Proving the ground-state spin of a ligand-bridged pair of ions of spin 1 and 3/2 as the crystal field varies

The cluster has six orbitals and seven electrons, with model parameters in eV:
- ion A: orbitals d₁ and d₂ at ε = −5; U = 6, J = 1
- ligand L: orbital p at ε = −4; U = 4
- ion B: orbitals d₁, d₂ and d₃ at ε = −9; U = 6, J = 1
Each atom has Σ εᵢnᵢ + U Σ nᵢ↑nᵢ↓, plus Kanamori's (U − 5J/2)nᵢnⱼ − 2J Sᵢ·Sⱼ + J(c†ᵢ↑c†ᵢ↓cⱼ↓cⱼ↑ + h.c.) for each pair of its orbitals. The hopping −t Σσ (c†ᵢσ cⱼσ + h.c.) has t = 0.6 for A(d₁)–L(p) and B(d₁)–L(p).

Let H(λ) be this Hamiltonian with λ eV added to the levels of A(d₂) and B(d₂). E(S) is the finite model's lowest energy with seven electrons and total spin S. Which spin is lowest at each point of 3 ≤ λ ≤ 5?

Lower bounds are rounded down, intervals where the spin is proved are rounded inwards, and those that contain a crossing outwards. Percentages come from the printed intervals.

Values on a grid prove nothing in between, but each E is a minimum of functions linear in λ, and so is concave. It therefore lies above the chord through any two lower bounds, between their points, and below the straight line ⟨H(λ)⟩ of any one trial state, whose slope is that state's occupation of the raised orbitals. The lower bounds below come from verified Cholesky factorizations (the numbers of multiplets are 210 for S = 1/2 and 84 for S = 3/2; 0.1 s in all), and the lines from the lowest state at each point, rounded upwards.

λ | E(1/2) ≥ | line above E(1/2) | E(3/2) ≥ | line above E(3/2) | other spins ≥
3 | −23.1437 | −29.1436 + 2.0001λ | −23.2368 | −26.3964 + 1.0533λ | −23.1401
3.5 | −22.3737 | −22.6472 + 0.0782λ | −22.7138 | −26.3523 + 1.0397λ | −22.1401
3.85 | −22.3487 | −22.5994 + 0.0652λ | −22.3512 | −26.3278 + 1.033λ | −21.4401
5 | −22.2905 | −22.4867 + 0.0393λ | −21.1718 | −26.2704 + 1.0198λ | −19.1401

The lines above E(3/2) from λ = 3 and 3.5 meet at λ ≈ 3.24265, at a height of −22.9809. The nearest rival chord, under E(1/2), is at −22.7700 there and clears both ends too, so S = 3/2 on that whole interval. Between λ = 5 and 3.85, the chord under E(3/2) minus the line −22.4867 + 0.0393λ above E(1/2) goes from 1.1184 to −0.015805, which gives S = 1/2 from 5 down to 3.867. The points were chosen one at a time, each near the middle of a long stretch that was still open. Using every interval's chords and the lines from its two ends, they decide this much:

point added | proved | share of the range left open
3 and 5 | S = 3/2 on (3, 3.14); S = 1/2 on (3.88, 5) | 37%
3.5 | S = 3/2 on (3, 3.845); S = 1/2 on (3.859, 5) | 0.70%
3.85 | S = 3/2 on (3, 3.852); S = 1/2 on (3.853, 5) | 0.050%

The quartet and the doublet cross somewhere in 3.852 ≤ λ ≤ 3.853. At λ = 3.85 their lines' slopes are 1.033 and 0.0652, so raising λ favours the doublet.